The order of the low levels of He₂H₃⁵⁺ (flat bow tie, R = 1.5 bohr)

Two electrons move in the continuum around fixed nuclei: the equilateral triangles H(1)–He(1)–H(2) and H(1)–He(2)–H(3), of side R, point in opposite directions from H(1), in one plane, with He(1) on the same side as He(2), where R = 1.5. In atomic units Ĥ = h₁ + h₂ + 1/r₁₂, with h = −∇²/2 − 1/r_H(1) − 2/r_He(1) − 1/r_H(2) − 2/r_He(2) − 1/r_H(3). Energies omit the nuclear repulsion, 2·1/1.5 + 4·2/1.5 + 1/2.598 + 4/2.598 + 2·2/3 ≈ 9.925. The point group is C2v, with H(1) at (0, 0, −0.21), He(1) at (0, 1.30, 0.54) and H(2) at (0, 1.30, −0.96) and the others placed by symmetry. Levels are numbered 1¹A₁, 2¹A₁, … in each sector. How much of their order can be proved?

Bounds are rounded outwards (lower ones down, upper ones up). Gaps come from the printed numbers.

The states of h below −1.16 are counted by the eigenvalues above 1 of its Birman–Schwinger kernel. Expanding that in 1925 Sturmians, with a bound on the rest, shows that eigenvalue number 28 is at most 0.985, so there are only 27: 11×a₁ + 7×b₂ + 6×b₁ + 3×a₂. Gaussian orbitals |i⟩ approximate those, and 4×a₁ + 3×b₂ + 2×b₁ + a₂ more allow for correlation. Bounds on their residuals prove h ≥ Σ eᵢ|i⟩⟨i| − 1.16(1 − P), where P projects on all 37. These are the main ones used below, with their radius about the centre of charge, their mean inverse distance from each kind of centre (which shows where they sit) and their e:

orbital | √⟨r²⟩ | ⟨1/r_H(1)⟩ | ⟨1/r_He(1)⟩ | ⟨1/r_H(2)⟩ | e
1a₁ | 1.32 | 1.00 | 1.02 | 0.59 | −4.763
1b₂ | 1.53 | 0.71 | 1.22 | 0.56 | −4.423
2a₁ | 1.47 | 1.09 | 0.84 | 0.65 | −3.513
3a₁ | 1.74 | 0.83 | 0.63 | 0.69 | −2.959
2b₂ | 1.9 | 0.64 | 0.62 | 0.89 | −2.896
1b₁ | 1.7 | 0.71 | 0.56 | 0.50 | −2.791
4a₁ | 2.3 | 0.58 | 0.53 | 0.43 | −2.298

Without repulsion a configuration has its bare energy, the sum of its e. A state with an electron outside P is only known to lie above −4.763 − 1.16 = −5.923, a ceiling on every bound from these orbitals. Bazley's projection restores part of the repulsion: by Cauchy–Schwarz, 1/r₁₂ is at least the operator that is (Q r₁₂ Q)⁻¹ on a set Q of configurations and 0 elsewhere, so that replacement lowers every level. Here Q holds all 1369 products, and the true Ĥ in the same space gives upper bounds (54 s). Each gap is relative to the level's distance below the one-electron ion at −4.759.

level | leading configuration (uncertified) | its bare energy | lower | upper | gap
1¹A₁ | (1a₁)² 85% | −4.763 − 4.763 = −9.526 | −8.879 | −8.854 | 0.61%
1³B₂ | 1a₁ 1b₂ 99% | −4.763 − 4.423 = −9.186 | −8.738 | −8.724 | 0.35%
1¹B₂ | 1a₁ 1b₂ 92% | −4.763 − 4.423 = −9.186 | −8.241 | −8.173 | 2.0%
2¹A₁ | (1b₂)² 73% | −4.423 − 4.423 = −8.846 | −8.083 | −8.025 | 1.8%
1³A₁ | 1a₁ 2a₁ 97% | −4.763 − 3.513 = −8.276 | −7.734 | −7.716 | 0.61%
3¹A₁ | 1a₁ 2a₁ 72% | −4.763 − 3.513 = −8.276 | −7.522 | −7.467 | 2.0%
2³B₂ | 1b₂ 2a₁ 92% | −4.423 − 3.513 = −7.936 | −7.430 | −7.413 | 0.64%
2¹B₂ | 1b₂ 2a₁ 51% | −4.423 − 3.513 = −7.936 | −7.355 | −7.330 | 0.97%
2³A₁ | 1a₁ 3a₁ 94% | −4.763 − 2.959 = −7.722 | −7.205 | −7.182 | 0.95%
3³B₂ | 1a₁ 2b₂ 88% | −4.763 − 2.896 = −7.659 | −7.153 | −7.127 | 1.1%
4¹A₁ | 1a₁ 3a₁ 83% | −4.763 − 2.959 = −7.722 | −7.068 | −6.998 | 3.1%
1³B₁ | 1a₁ 1b₁ 97% | −4.763 − 2.791 = −7.554 | −7.049 | −7.031 | 0.79%
1¹B₁ | 1a₁ 1b₁ 94% | −4.763 − 2.791 = −7.554 | −6.982 | −6.948 | 1.6%
3¹B₂ | 1a₁ 2b₂ 52% | −4.763 − 2.896 = −7.659 | −6.972 | −6.878 | 4.4%
4³B₂ | 1b₂ 3a₁ 94% | −4.423 − 2.959 = −7.382 | −6.859 | −6.832 | 1.3%
3³A₁ | 1b₂ 2b₂ 94% | −4.423 − 2.896 = −7.319 | −6.838 | −6.813 | 1.2%
4¹B₂ | 1b₂ 3a₁ 85% | −4.423 − 2.959 = −7.382 | −6.786 | −6.738 | 2.4%
1¹A₂ | 1b₂ 1b₁ 75% | −4.423 − 2.791 = −7.214 | −6.750 | −6.736 | 0.71%
1³A₂ | 1b₂ 1b₁ 85% | −4.423 − 2.791 = −7.214 | −6.737 | −6.722 | 0.76%
5¹A₁ | 1b₂ 2b₂ 81% | −4.423 − 2.896 = −7.319 | −6.736 | −6.674 | 3.2%
4³A₁ | 1a₁ 4a₁ 96% | −4.763 − 2.298 = −7.061 | −6.619 | −6.603 | 0.87%

The same calculation puts every other level at −6.584 or above, so exactly 11·1 + 10·3 = 41 states lie lower, counting each level's spin and spatial degeneracy. The proved order is 1¹A₁ < 1³B₂ < 1¹B₂ < 2¹A₁ < 1³A₁ < 3¹A₁ < 2³B₂ < 2¹B₂ < 2³A₁ < 3³B₂ < {4¹A₁, 1³B₁} < {1¹B₁, 3¹B₂} < {4³B₂, 3³A₁} < {4¹B₂, 1¹A₂, 1³A₂, 5¹A₁} < 4³A₁, with chains of overlapping enclosures in braces. Within braces, 4¹B₂ lies below 1³A₂ and 5¹A₁. Repulsion puts 1³B₁ below 3¹B₂, although 1a₁ 1b₁ starts 0.105 above 1a₁ 2b₂.

Separate Temple–Lehmann bounds with correlated Gaussians narrow 1¹A₁ to [−8.856657, −8.856522], 1³B₂ to [−8.7251541, −8.7251137] and 1¹B₂ to [−8.180609, −8.180403].

Where one configuration makes up at least half of both a triplet and a singlet of the same symmetry, the best of these enclosures test Hund's rule. The means are those of the pure configuration in each spin:

configuration | levels | ⟨r₁₂⟩ | ⟨1/r₁₂⟩ | singlet − triplet | lower level
1a₁ 1b₂ | 1³B₂, 1¹B₂ | 2.38, 1.19 | 0.465, 1.14 | [0.5445047, 0.5447511] | triplet
1a₁ 2a₁ | 1³A₁, 3¹A₁ | 1.99, 1.66 | 0.577, 0.876 | [0.194, 0.267] | triplet
1b₂ 2a₁ | 2³B₂, 2¹B₂ | 2.15, 1.79 | 0.543, 0.821 | [0.058, 0.100] | triplet
1a₁ 3a₁ | 2³A₁, 4¹A₁ | 2.09, 1.92 | 0.561, 0.744 | [0.114, 0.207] | triplet
1a₁ 2b₂ | 3³B₂, 3¹B₂ | 2.19, 2.13 | 0.533, 0.646 | [0.155, 0.275] | triplet
1a₁ 1b₁ | 1³B₁, 1¹B₁ | 2.13, 1.90 | 0.545, 0.669 | [0.049, 0.101] | triplet
1b₂ 3a₁ | 4³B₂, 4¹B₂ | 2.27, 2.00 | 0.548, 0.673 | [0.046, 0.121] | triplet
1b₂ 2b₂ | 3³A₁, 5¹A₁ | 2.41, 2.18 | 0.499, 0.656 | [0.077, 0.164] | triplet
1b₂ 1b₁ | 1³A₂, 1¹A₂ | 2.17, 2.13 | 0.536, 0.589 | [−0.028, 0.001] | undecided